BC₃²²⁺ as a trapezoid, lowest π state: a lower bound from the local energy, built term by term

An electron moves around these fixed nuclei, with positions (x, y, z) in bohr:
  1: charge 5 at (−0.292, 0.335, 0)
  2: charge 6 at (−0.292, −0.265, 0)
  3: charge 6 at (0.23, 0.635, 0)
  4: charge 6 at (0.23, −0.565, 0)
E is the lowest level that is odd in z. In atomic units, without the constant repulsion between the nuclei, H = −∇²/2 + V, where V is the sum over the nuclei of −(charge)/(distance from the nucleus). The lowest such state is χ = z times a positive function, as it has no nodes beyond those that its symmetry forces. Since ∇²χ = 0, ∇²(χf) = χΔf, where Δf = ∇²f + 2∇χ·∇f/χ.
A variational calculation with many Gaussians gives E ≈ −25.77 (computed). The task is to prove a lower bound without a basis set.

Terms that are alike share a coefficient, and are written as sums:
  Σ is over all the nuclei
  Σ_A is over nucleus 1
  Σ_B is over nucleus 2
  Σ_C is over nucleus 3
  Σ_D is over nucleus 4
  Σ_K is over the pair (1, 2), 0.60 apart
  Σ_L is over the pair (1, 3), 0.60 apart
  Σ_M is over the pair (2, 4), 0.60 apart
  Σ_N is over the pair (3, 4), 1.2 apart
Inside a sum, a is the electron's distance from the first nucleus and b from the second. So |∇a| = 1 and Δa = 4/a, and c = ∇a·∇b is the cosine of the angle between the directions to the two nuclei. Also r² = x² + y² + z².

The local energy of φ = χ exp(−S) is
  W = Hφ/φ = V + ΔS/2 − |∇S|²/2.
For any state ψ of this symmetry, integration by parts gives ⟨ψ|H − W|ψ⟩ = ∫|∇ψ − ψ∇φ/φ|²/2 ≥ 0, so E ≥ inf W (Barta's inequality). Here S must be finite inside the region. It may have cusps, but no kink across a surface, which would add a delta function to W. W is concave in the coefficients of S, so optimizing them is a convex problem with one constraint for each configuration, and only a few constraints are active. Adding a multiple of f to S changes W at the rate Δf/2 − ∇S·∇f. It can raise the best bound by at most its coefficient times the sum of these rates, weighted by the active constraints' Lagrange multipliers. Limits are for ε → 0⁺. Where W diverges, the constraint is that its leading coefficient is not negative, and the rates are those of that coefficient. The rates use the printed coefficients. Multipliers and optimized values are only computed. The multipliers add up to 1, apart from those where W diverges, and negligible ones are left out. “Proved” means that W ≥ the bound was verified for all configurations by interval arithmetic on boxes, with 1/r as a coordinate far away, and with each pole bounded through its coefficient. Proved bounds are rounded down, and the gaps and their percentages come from the bounds and E as printed.

Start with S = α Σ_A(a) + β Σ_B(a) + γ Σ_C(a) + δ Σ_D(a), a product of orbitals on all the nuclei. W's poles at the nuclei must not be negative, so α ≥ 5/2, β ≥ 3, γ ≥ 3 and δ ≥ 3. But far away all the ∇a are parallel, so |∇S|² tends to at least 529/4, and the best bound is only −529/8. S needs each cusp only near its own nucleus.

Each new term comes from a scan of simple ones, with additive constants sized from the variational calculation. Every candidate in turn is added, with all the coefficients roughly optimized, and one is picked by how close its bound comes to the computed E, with a penalty for a long formula. The other candidates shown are sampled afterwards, favouring those that gain, but leaving out any that beat it or nearly tie. Pairs of the candidates shown are tried too, though some may be skipped. A pair is kept only if it looks clearly better than those tried that include the term picked and have no tiny coefficient. The search also tries dropping a term that it added earlier, or changing any additive constant in it. These tries are reported only when they are adopted.

Round 1. About 410 candidates are tried for a term ηf, including these:
  f = Σ_D(√(0.5 + a²)), Δf = Σ_D(5/√(0.5 + a²) − a²/((0.5 + a²)√(0.5 + a²))).
  f = ln(Σ(exp(−1.5a))), for which, with m for the sum, ∇m = Σ((−1.5 exp(−1.5a))∇a), Δm = Σ((2.25 − 6/a) exp(−1.5a)) and Δf = Δm/m − |∇m|²/m².
  f = Σ_N((a − b)³), Δf = Σ_N(−12a²/b + 48a + 12b²/a − 48b − 12ac + 12bc).
  f = xy/(0.05 + r²)², Δf = 24r²xy/(0.05 + r²)⁴ − 36xy/(0.05 + r²)³.
With all the coefficients optimized again:
  f | best η | bound
  Σ_D(√(0.5 + a²)) | −0.71 | −60.5
  ln(Σ(exp(−1.5a))) | −3.7 | −26.4
  Σ_N((a − b)³) | no gain (meaning under about 1% of what is left to gain)
  xy/(0.05 + r²)² | no gain
Keep ln(Σ(exp(−1.5a))), so that S = α Σ_A(a) + β Σ_B(a) + γ Σ_C(a) + δ Σ_D(a) + η ln(Σ(exp(−1.5a))).
With η = −3.8, δ = −0.05, γ = −0.06, β = 0.58 and α = −0.11, E ≥ −26.45 is proved, which leaves a gap of 0.68 to the computed E.

Round 2. About 370 candidates are tried for a term ζf, including these:
  f = 1/Σ(1/(0.2 + a)), for which, with m for the sum, ∇m = Σ((−1/(0.2 + a)²)∇a), Δm = Σ(2/(0.2 + a)³ − 4/(a(0.2 + a)²)) and Δf = 2|∇m|²/m³ − Δm/m².
  f = z²/(0.5 + r²)², Δf = 6/(0.5 + r²)² − 36z²/(0.5 + r²)³ + 24r²z²/(0.5 + r²)⁴.
  f = √(0.05 + r²), Δf = 5/√(0.05 + r²) − r²/((0.05 + r²)√(0.05 + r²)).
  f = Σ_N(1/(0.5 + ab)), Δf = Σ_N(−4a/(b(0.5 + ab)²) − 4b/(a(0.5 + ab)²) − 2c/(0.5 + ab)² + 2a²/(0.5 + ab)³ + 2b²/(0.5 + ab)³ + 4abc/(0.5 + ab)³).
  f = √(0.5 + r²), Δf = 5/√(0.5 + r²) − r²/((0.5 + r²)√(0.5 + r²)).
  f = Σ_N(a/(a + b)), Δf = Σ_N(4/(a(a + b)) − 2(3 + c)/(a + b)² − 4a/(b(a + b)²) + 4a(1 + c)/(a + b)³).
  f = ln(Σ(1/(1 + a))), for which, with m for the sum, ∇m = Σ((−1/(1 + a)²)∇a), Δm = Σ(2/(1 + a)³ − 4/(a(1 + a)²)) and Δf = Δm/m − |∇m|²/m².
With all the coefficients optimized again:
  f | best ζ | bound
  1/Σ(1/(0.2 + a)) | no gain
  z²/(0.5 + r²)² | −0.033 | −26.33
  √(0.05 + r²) | −0.12 | −26.41
  Σ_N(1/(0.5 + ab)) | no gain
  √(0.5 + r²) | 2.9 | −26.16
  Σ_N(a/(a + b)) | no gain
  ln(Σ(1/(1 + a))) | 1.9 | −26.26
Keep √(0.5 + r²), so that S = α Σ_A(a) + β Σ_B(a) + γ Σ_C(a) + δ Σ_D(a) + η ln(Σ(exp(−1.5a))) + ζ√(0.5 + r²).
With ζ = 3, η = −5.2, δ = −1.3, γ = −1.3, β = −0.63 and α = −0.97, E ≥ −26.18 is proved, which leaves a gap of 0.41.
At the optimum, the active constraints are:
  (1) (−0.216, −0.311, 0.435), 0.44 from nucleus 2: multiplier 0.81
  (2) (−0.07, 0.46, 0.15), 0.30 from nucleus 1: multiplier 0.19

Round 3. About 370 candidates are tried for a term κf, including these:
  f = Σ_D(1/(0.2 + a²)), Δf = Σ_D(8a²/(0.2 + a²)³ − 10/(0.2 + a²)²).
  f = Σ_N(ln(a + b)), Δf = Σ_N(4/(a(a + b)) + 4/(b(a + b)) − 2(1 + c)/(a + b)²).
  f = Σ_K(ln(a + b)), Δf = Σ_K(4/(a(a + b)) + 4/(b(a + b)) − 2(1 + c)/(a + b)²).
  f = Σ_D(1/(0.5 + a²)), Δf = Σ_D(8a²/(0.5 + a²)³ − 10/(0.5 + a²)²).
  f = Σ_N(ab/(0.5 + a + b)), Δf = Σ_N(4a/(b(0.5 + a + b)) + 4b/(a(0.5 + a + b)) + 2c/(0.5 + a + b) − 2a(3 + c)/(0.5 + a + b)² − 2b(3 + c)/(0.5 + a + b)² + 4ab(1 + c)/(0.5 + a + b)³).
With all the coefficients optimized again:
  f | rates at (1), (2) | weighted sum | best κ | bound
  Σ_D(1/(0.2 + a²)) | 3.7, 1.7 | 3.3 | 0.0083 | −26.15
  Σ_N(ln(a + b)) | −1.06, 3.40 | −0.21 | −0.17 | −26.14
  Σ_K(ln(a + b)) | −1.9, 2.5 | −1.1 | −0.13 | −26.04
  Σ_D(1/(0.5 + a²)) | 0.77, 0.94 | 0.80 | 0.037 | −26.14
  Σ_N(ab/(0.5 + a + b)) | −0.33, 2.3 | 0.17 | 0.93 | −26.05
Keep Σ_K(ln(a + b)), so that S = α Σ_A(a) + β Σ_B(a) + γ Σ_C(a) + δ Σ_D(a) + η ln(Σ(exp(−1.5a))) + ζ√(0.5 + r²) + κ Σ_K(ln(a + b)).
With κ = −0.13, ζ = 2.2, η = −4.74, δ = −0.97, γ = −0.93, β = −0.14 and α = −0.636, E ≥ −26.05 is proved, which leaves a gap of 0.28.
At the optimum, the active constraints are:
  (1) (−0.195, −0.305, 0.495), 0.51 from nucleus 2: multiplier 0.768
  (2) (−0.06, 0.34, 0), 0.23 from nucleus 1: multiplier 0.12
  (3) (−0.16, −0.1, 0), 0.21 from nucleus 2: multiplier 0.06
  (4) (0.3, 0.84, 0), 0.22 from nucleus 3: multiplier 0.05
  (5) (0.4, −0.56, 0), 0.17 from nucleus 4: multiplier 0.002

Round 4. About 360 candidates are tried for a term νf, including these:
  f = ln(0.1 Σ_A(exp(−3a)) + Σ_B(exp(−3a)) + Σ_C(exp(−3a)) + Σ_D(exp(−3a))).
  f = ln(Σ_A(exp(−4a)) + 0.2 Σ_B(exp(−4a)) + Σ_C(exp(−4a)) + Σ_D(exp(−4a))).
  f = Σ_N(a/(a + b)).
  f = Σ_M(1/(a² + b²)), Δf = Σ_M(−20/(a² + b²)² + 8a²/(a² + b²)³ + 8b²/(a² + b²)³ + 16abc/(a² + b²)³).
  f = ln(0.2 Σ_A(exp(−3a)) + Σ_B(exp(−3a)) + Σ_C(exp(−3a)) + Σ_D(exp(−3a))).
  f = Σ_K(ln(0.2 + ab)), Δf = Σ_K(4a/(b(0.2 + ab)) + 4b/(a(0.2 + ab)) + 2c/(0.2 + ab) − a²/(0.2 + ab)² − b²/(0.2 + ab)² − 2abc/(0.2 + ab)²).
With all the coefficients optimized again:
  f | rates at (1), (2), (3), (4), (5) | weighted sum | best ν | bound
  ln(0.1 Σ_A(exp(−3a)) + Σ_B(exp(−3a)) + Σ_C(exp(−3a)) + Σ_D(exp(−3a))) | 3.1, −10, −17, −8.2, −15 | −0.28 | −0.11 | −26.025
  ln(Σ_A(exp(−4a)) + 0.2 Σ_B(exp(−4a)) + Σ_C(exp(−4a)) + Σ_D(exp(−4a))) | 6.4, −20, −13, −10, −25 | 1.2 | 0.083 | −25.970
  Σ_N(a/(a + b)) | −0.14, 3.0, −0.21, 1.6, −3.9 | 0.31 | 0.043 | −26.033
  Σ_M(1/(a² + b²)) | 9.1, 0.25, −29, 2.2, 15 | 5.4 | 0.0018 | −26.034
  ln(0.2 Σ_A(exp(−3a)) + Σ_B(exp(−3a)) + Σ_C(exp(−3a)) + Σ_D(exp(−3a))) | 3.2, −10, −17, −7.9, −15 | −0.19 | −0.14 | −26.023
  Σ_K(ln(0.2 + ab)) | −2.8, 13, 13, −6.6, −5.6 | −0.15 | no gain
Keep ln(Σ_A(exp(−4a)) + 0.2 Σ_B(exp(−4a)) + Σ_C(exp(−4a)) + Σ_D(exp(−4a))), so that S = α Σ_A(a) + β Σ_B(a) + γ Σ_C(a) + δ Σ_D(a) + η ln(Σ(exp(−1.5a))) + ζ√(0.5 + r²) + κ Σ_K(ln(a + b)) + ν ln(Σ_A(exp(−4a)) + 0.2 Σ_B(exp(−4a)) + Σ_C(exp(−4a)) + Σ_D(exp(−4a))).
With ν = 0.08, κ = −0.11, ζ = 2.4, η = −5.26, δ = −1.07, γ = −1.08, β = −0.43 and α = −0.749, E ≥ −25.98 is proved, which leaves a gap of 0.21.
At the optimum, the active constraints are:
  (1) (−0.07, −0.38, 0.46), 0.52 from nucleus 2: multiplier 0.48
  (2) (−0.22, 0.42, 0.4), 0.42 from nucleus 1: multiplier 0.41
  (3) (−0.18, −0.11, 0), 0.19 from nucleus 2: multiplier 0.09
  (4) (0.33, −0.4, 0), 0.19 from nucleus 4: multiplier 0.02

Round 5. About 340 candidates are tried for a term τf, including these:
  f = Σ_C(ln(0.2 + a²)), Δf = Σ_C(10/(0.2 + a²) − 4a²/(0.2 + a²)²).
  f = Σ_L(1/(a² + b²)), Δf = Σ_L(−20/(a² + b²)² + 8a²/(a² + b²)³ + 8b²/(a² + b²)³ + 16abc/(a² + b²)³).
  f = Σ_L((a − b)³), Δf = Σ_L(−12a²/b + 48a + 12b²/a − 48b − 12ac + 12bc).
  f = Σ_D(ln(0.5 + a²)), Δf = Σ_D(10/(0.5 + a²) − 4a²/(0.5 + a²)²).
With all the coefficients optimized again:
  f | rates at (1), (2), (3), (4) | weighted sum | best τ | bound
  Σ_C(ln(0.2 + a²)) | −2.6, 0.93, 5.9, 2.7 | −0.28 | −0.026 | −25.967
  Σ_L(1/(a² + b²)) | 2.5, 6.3, −7.1, 0.30 | 3.2 | no gain
  Σ_L((a − b)³) | −0.25, −0.81, 0.095, −0.12 | −0.45 | −0.10 | −25.934
  Σ_D(ln(0.5 + a²)) | 1.05, −2.48, 4.42, 7.40 | 0.033 | no gain
Keep Σ_L((a − b)³), so that S = α Σ_A(a) + β Σ_B(a) + γ Σ_C(a) + δ Σ_D(a) + η ln(Σ(exp(−1.5a))) + ζ√(0.5 + r²) + κ Σ_K(ln(a + b)) + ν ln(Σ_A(exp(−4a)) + 0.2 Σ_B(exp(−4a)) + Σ_C(exp(−4a)) + Σ_D(exp(−4a))) + τ Σ_L((a − b)³).
With τ = −0.1, ν = 0.09, κ = −0.1, ζ = 2.3, η = −5.3, δ = −1.03, γ = −1.1, β = −0.45 and α = −0.718, E ≥ −25.94 is proved, which leaves a gap of 0.17.

In all, S = −0.718 Σ_A(a) − 0.45 Σ_B(a) − 1.1 Σ_C(a) − 1.03 Σ_D(a) − 5.3 ln(Σ(exp(−1.5a))) + 2.3√(0.5 + r²) − 0.1 Σ_K(ln(a + b)) + 0.09 ln(Σ_A(exp(−4a)) + 0.2 Σ_B(exp(−4a)) + Σ_C(exp(−4a)) + Σ_D(exp(−4a))) − 0.1 Σ_L((a − b)³)
gives E ≥ −25.94. The gap is 0.66% of the binding energy, −E.